The 0–0 Franck–Condon factor for ¹²⁰Sn¹H⁻ → ¹²⁰Sn¹H

In the photodetachment of ¹²⁰Sn¹H⁻, each electronic state has a vibrational Hamiltonian H = −B d²/dρ² + V on ρ = r/rₑ > 0, where r is the bond length and z = 1 − 1/ρ. In cm⁻¹, for the reduced mass 0.99942 u, without rotation or electron spin:

¹²⁰Sn¹H⁻ (³Σ⁻): rₑ = 1.801 Å, B = 5.2, V = 115700z² − 73000z³ − 96000z⁴ − 62000z⁵ + 550000z⁶, fitted to CCSD(T)/def2-TZVPPD energies from 1.49 to 2.50 Å.
¹²⁰Sn¹H (²Π): rₑ = 1.766 Å, B = 5.408, V = 140300z² − 55000z³ − 131000z⁴ − 153000z⁵ + 660000z⁶, fitted to CCSD(T)/def2-TZVPP energies from 1.43 to 2.52 Å.

Outside those ranges each V is only made to keep a single well. These rounded numbers define the problem. Use energy bounds to enclose q, the squared overlap in r of the two exact ground states. All claims are about this model, not about experiment.

Bounds, including any figure marked "at least", are rounded outwards (lower ones down, upper ones up), with Eckart's ε − L and α rounded up, and β − L down. Percentages, ratios and ⟨V⟩ (as ε less the kinetic energy) come from the printed numbers, but ε − L for several functions does not.

If a trial state has energy ε, and L ≤ E₀ and ε < β ≤ E₁, then Eckart's inequality limits its angle α from the ground state: sin²α ≤ (ε − L)/(β − L), in radians. A better L is Temple's, ε − σ²/(β − ε), where σ² is the energy variance. Kratzer's potential D(z − η)² supplies a first L, and β, through its levels D(1 − η)²(1 − g/n²), with g = D/B and n = v + ½ + √(g + ¼).

For ¹²⁰Sn¹H⁻, V ≥ 80300z² (g = 15442) gives L = 643, and V ≥ 80600(z − 0.001)² − 1 gives β = 1904. The state ρ^148.5 exp(−147ρ) has kinetic energy 5.2·147²/296 = 379.62 and ⟨V⟩ ≈ 387.70, so ε ≤ 767.32. Then sin²α ≤ 125/1261, and α ≤ 0.321. Its energy variance is 1282, so Temple's bound is L = 766.18, which gives sin²α ≤ 1.14/1137 and α ≤ 0.0317. On a grid, uncertified, α = 0.0081.

For ¹²⁰Sn¹H, V ≥ 101860(z − 0.0001)² − 0.1 (g = 18835) gives L = 739, and V ≥ 101800z² gives β = 2191. The state ρ^160.3 exp(−159ρ) has kinetic energy 5.408·159²/319.6 = 427.784 and ⟨V⟩ ≈ 435.555, so ε ≤ 863.339. Then sin²α ≤ 125/1452, and α ≤ 0.298. Its energy variance is 629.8, so Temple's bound is L = 862.864, which gives sin²α ≤ 0.475/1328 and α ≤ 0.0190. On a grid, uncertified, α = 0.0050.

In r the trial states decay as exp(−81.62132r) and exp(−90.03398r), and peak at 1.8194 and 1.7804 Å. With I(n, k) = Γ(n)/kⁿ their overlap is

I(309.8, 171.6553)/√(I(298, 163.24264)·I(321.6, 180.06796)) ≈ 0.98130 ≈ cos 0.19367.

Angles between states obey the triangle inequality, so with Temple's bounds the exact states are 0.19367 ± 0.0507 apart, and 0.941 ≤ q ≤ 0.980. The table's later rows mix in neighbouring powers of ρ, equally on both sides, and θ is the angle between the two trial states.

functions | L from | ε − L of ¹²⁰Sn¹H⁻ | α of ¹²⁰Sn¹H⁻ | ε − L of ¹²⁰Sn¹H | α of ¹²⁰Sn¹H | θ | q | width/0.963752 | time
1 | Kratzer | 125 | 0.321 | 125 | 0.298 | 0.1937 | [0.47, 1.00] | 55% | –
1 | Temple | 1.14 | 0.0317 | 0.475 | 0.0190 | 0.19367 | [0.941, 0.980] | 4.0% | 7 ms
3 | Temple | 1.12 | 0.0314 | 0.464 | 0.0187 | 0.19240 | [0.942, 0.980] | 3.9% | 8 ms
5 | Temple | 0.000699 | 0.000785 | 0.00131 | 0.000994 | 0.191610 | [0.9630, 0.9644] | 0.15% | 10 ms
7 | Temple | 0.000178 | 0.000396 | 7.23×10⁻⁵ | 0.000234 | 0.1916071 | [0.96349, 0.96397] | 0.050% | 20 ms
9 | Temple | 7.41×10⁻⁷ | 2.56×10⁻⁵ | 6.78×10⁻⁷ | 2.27×10⁻⁵ | 0.19160697 | [0.963715, 0.963752] | 0.0038% | 30 ms

Three functions gain almost nothing over one. From 1 to 9 functions the sum of Temple's two gaps shrinks 1100000-fold, but that of the angles, which go as their square roots, only 1000-fold. In the last row ¹²⁰Sn¹H⁻ contributes 53% of the total. Harmonic states exp(−a(r − rₑ)²/2), with a₁ = 45.9873 and a₂ = 51.6451 Å⁻² and centres 0.035 Å apart, would give q = [2√(a₁a₂)/(a₁ + a₂)]·exp(−0.035²a₁a₂/(a₁ + a₂)) ≈ 0.96901, too high by at least 0.0052. Since q > ½, no other level of ¹²⁰Sn¹H can take a larger share than v = 0. The nine functions put the zero-point energies in [767.02983, 767.02984] and [863.21558, 863.21559], so it changes by an amount in [96.18574, 96.18576] cm⁻¹.

Gaps and ratios use the printed bounds unless stated. Intermediate decimals and uncertified values are each rounded from full precision.